Lower bounds from spin-reflection positivity for an acyclic C₁₂H₁₄ hydrocarbon in the Hubbard model

The molecule is C₁₂H₁₄, with the SMILES C=CC(=C)C(=C)C=C(C=C)C=C. Its 12 carbons, numbered in that order, have one π orbital each, and the 11 bonds are 1–2–3–4, 5–6, 7–8–9–10, 11–12, 3–5, 5–7 and 8–11. The Hamiltonian is H = −Σ tᵢⱼhᵢⱼ + U Σ nᵢ↑nᵢ↓, where hᵢⱼ = Σσ (c†ᵢσ cⱼσ + h.c.) hops along a bond. The hopping tᵢⱼ is 0.9 on 2–3, 3–5, 5–7, 8–9 and 8–11, and 1.1 on the other bonds, with U = 2.

E(M) is the lowest energy of this finite lattice model with 12 π electrons and Sᶻ = M, that is, with total spin at least M. We certify these energies and the spin gap.

Bounds are rounded outwards (lower ones down, upper ones up), unless marked ≈. Differences and percentages come from the printed numbers, and errors marked < are rounded up.

Atoms 1, 3, 6, 7, 9 and 11 form one sublattice, against six in the other, and we start from half the difference, M = 0. Exchange particles and holes for the down spins, with a sign on one sublattice. A state becomes a 924×924 matrix W, indexed by the occupations a of six up electrons and b of six down holes. H acts as L(W) = TW + WT + D∘W, where T is the spinless hopping, ∘ multiplies entries, and D(a, b) = 12 − 2a·b. The cross term is minus a Gram matrix.

Replacing a Hermitian W by |W| can't raise that term and changes no other, so some lowest state has W₀ ⪰ 0 (Lieb). If W ≻ 0 and L(W) ⪰ eW, then E(0) tr(W₀W) = tr(W₀L(W)) ≥ e tr(W₀W). This matrix form of Barta's bound needs only 924×924 factorizations for 853,776 amplitudes. The Hückel levels are ±2.131, ±1.815, ±1.238, ±1.100, ±0.713 and ±0.472. W = 1 has L(W) = 2T, so the lowest six give e ≈ 2×(−7.469) = −14.938. The best determinant found gives −8.96047 and a converged Lanczos vector −10.00404. Errors below are measured from the latter, as shares of the correlation energy between the two, 1.04357.

The matrix exp(−βT) is a projected spin-density-wave state, and multiplying its entries by exp(−gD), a Gutzwiller factor, keeps it positive. With tr W² = 1 and δ = 10⁻⁷ added to the diagonal, the largest e and the Rayleigh quotient bracket E(0) (a dash is below −100):

β | g = 0 | g = 0.05 | g = 0.1 | g = 0.2 | g = 0.3
0.3 | [−11.9, −5.7] | [−12.1, −5.4] | [−12.3, −5.0] | [−12.7, −4.3] | [−13.0, −3.6]
0.5 | [−10.86, −7.7] | [−11.1, −7.4] | [−11.4, −7.0] | [−11.8, −6.3] | [−12.2, −5.5]
0.7 | [−21, −8.6] | [−10.54, −8.5] | [−10.70, −8.3] | [−11.2, −7.7] | [−11.6, −6.9]
1.5 | [–, −9.22] | [−45, −9.53] | [−22, −9.71] | [−10.31, −9.72] | [−10.76, −9.31]
3 | [–, −9.0] | [−65, −9.42] | [−34, −9.71] | [−19.1, −9.937] | [−16.8, −9.70]
10 | [–, −8.9] | [–, −9.36] | [–, −9.67] | [−64, −9.912] | [−71, −9.70]

The best lower bound here, at β = 1.5 and g = 0.2, errs by 29%, and the best upper bound, at β = 3 and g = 0.2, by 6.4%. The latter state's own lower bound is worse than that of W = 1. Lanczos vectors grown from W = 1 needn't be positive, so δ is tuned for their lower bounds.

steps | least eigenvalue of W | δ | E(0) ≥ | error | E(0) ≤ | error
4 | −0.04 | 0.1 | −12.22 | 212% | −7.549 | 235%
8 | −0.02 | 0.1 | −10.73 | 70% | −9.677 | 31%
12 | −0.009 | 0.1 | −11.78 | 170% | −9.993 | 1.1%
16 | −4×10⁻⁴ | 0.003 | −11.78 | 170% | −10.00381 | 0.022%
24 | −7×10⁻⁶ | 3×10⁻⁵ | −10.53 | 50% | −10.00404 | <0.0010%

After 69 Lanczos steps, W's eigenvalues begin 0.882, 0.227, 0.203, 0.177 and 0.172, and 76 of the 924 are below 10⁻⁷. With δ = 10⁻⁹ it proves −10.00405 ≤ E(0) ≤ −10.00404, in 9.8 s. Other sectors go the same way.

M | size of W | free electrons | E(M) ≥ | E(M) ≤ | E(M) − E(M − 1)
0 | 924 | −14.938 | −10.0041 | −10.0040 | –
1 | 792 | −13.994 | −9.2869 | −9.2868 | [0.7171, 0.7173]
2 | 495 | −12.568 | −8.3098 | −8.3097 | [0.9770, 0.9772]
3 | 220 | −10.368 | −6.8567 | −6.8566 | [1.4530, 1.4532]
4 | 66 | −7.892 | −5.2377 | −5.2375 | [1.6189, 1.6192]
5 | 12 | −4.262 | −2.7849 | −2.7848 | [2.4526, 2.4529]
6 | 1 | 0.000 | 0.0000 | 0.0000 | [2.7848, 2.7849]

So the ground state is a singlet, and the lowest state of higher spin is 0.7171 to 0.7173 above it, against 0.944 for free electrons.